Testing whether energies add for a particle on the 4-sphere

A particle on the unit 4-sphere has H = −∇² + V with V = −cos θ + 4 cos²θ + 4 cos³θ (ħ²/2m = 1), where θ is the angle from a pole. E₀ is its lowest energy. The ground state has no node, so work among functions of θ alone. Here ∇²ψ = ψ″ + 3ψ′ cot θ, with weight sin³θ. With c = cos θ ∈ [−1, 1], V = 4c³ + 4c² − c. Let e₁ and e₂ be the corresponding energies with V replaced by V₁ = −c and by V₂ = 4c³ + 4c². Prove or refute the claim E₀ ≥ e₁ + e₂.

Bounds are rounded outwards (lower ones down, upper ones up). Percentages and bounds on e₁ + e₂ come from the rounded numbers as printed.

Adding the two Hamiltonians counts the kinetic energy twice, so the claim is not automatic. For real W(θ), integrating ‖ψ′ + Wψ‖² by parts gives H = A†A + U, with A = d/dθ + W and U = V + div W − W², where div W = W′ + 3W cot θ. As A†A ≥ 0, H ≥ inf U, and a number lies under U if the difference can be written with no negative term.

For V₁. Take ψ = 1 + c/4, so that ψ′ = −(1/4) sin θ. Averaging over the normalized measure, ⟨cⁿ⁺²⟩/⟨cⁿ⟩ = (n + 1)/(n + 5) and odd moments vanish, so ⟨c²⟩ = 1/5. Then
  norm = ⟨c²/16 + c/2 + 1⟩ = 1/80 + 1 = 81/80
  kinetic = ⟨−c²/16 + 1/16⟩ = −1/80 + 1/16 = 1/20
  potential = ⟨−c³/16 − c²/2 − c⟩ = −1/10
and e₁ ≤ (1/20 − 1/10)/(81/80) = −4/81 < −0.049.

For V₂. Take ψ = 1 − c/4 − c²/4, so that ψ′ = (c/2 + 1/4) sin θ. Averaging over the normalized measure, ⟨cⁿ⁺²⟩/⟨cⁿ⟩ = (n + 1)/(n + 5) and odd moments vanish, so ⟨c²⟩ = 1/5, ⟨c⁴⟩ = 3/35 and ⟨c⁶⟩ = 1/21. Then
  norm = ⟨c⁴/16 + c³/8 − 7c²/16 − c/2 + 1⟩ = 3/560 − 7/80 + 1 = 257/280
  kinetic = ⟨−c⁴/4 − c³/4 + 3c²/16 + c/4 + 1/16⟩ = −3/140 + 3/80 + 1/16 = 11/140
  potential = ⟨c⁷/4 + 3c⁶/4 − 5c⁵/4 − 15c⁴/4 + 2c³ + 4c²⟩ = 1/28 − 9/28 + 4/5 = 18/35
and e₂ ≤ (11/140 + 18/35)/(257/280) = 166/257 < 0.646.

For V. With W = (bc² + ac) sin θ, U = b²c⁶ + 2abc⁵ + (a² − b²)c⁴ + (−2ab + 6b + 4)c³ + (−a² + 5a + 4)c² − (2b + 1)c − a, and inf U is largest near a = −0.677 and b = −0.589. For W = (−3c²/5 − 13c/20) sin θ,
  div W = −18c³/5 − 13c²/4 + 6c/5 + 13/20 and W² = −9c⁶/25 − 39c⁵/50 − c⁴/16 + 39c³/50 + 169c²/400
  U = 9c⁶/25 + 39c⁵/50 + c⁴/16 − 19c³/50 + 131c²/400 + c/5 + 13/20
  U − 5/8 = (c + 1/4)²[(c + 1)[(c − 1/2)²(9c/25 + 3/5) + (c/100 + 1/16)] + 671/6400] + (1089/6400)(c + 23/132)² ≥ 0
so E₀ ≥ 5/8 = 0.625.

So e₁ + e₂ ≤ 0.597 < 0.625 ≤ E₀, and the claim is true here. Numerically (uncertified) e₁ ≈ −0.0497, e₂ ≈ 0.6410 and E₀ ≈ 0.7156, so the sum is off by 16% of the zero-point energy (0.772).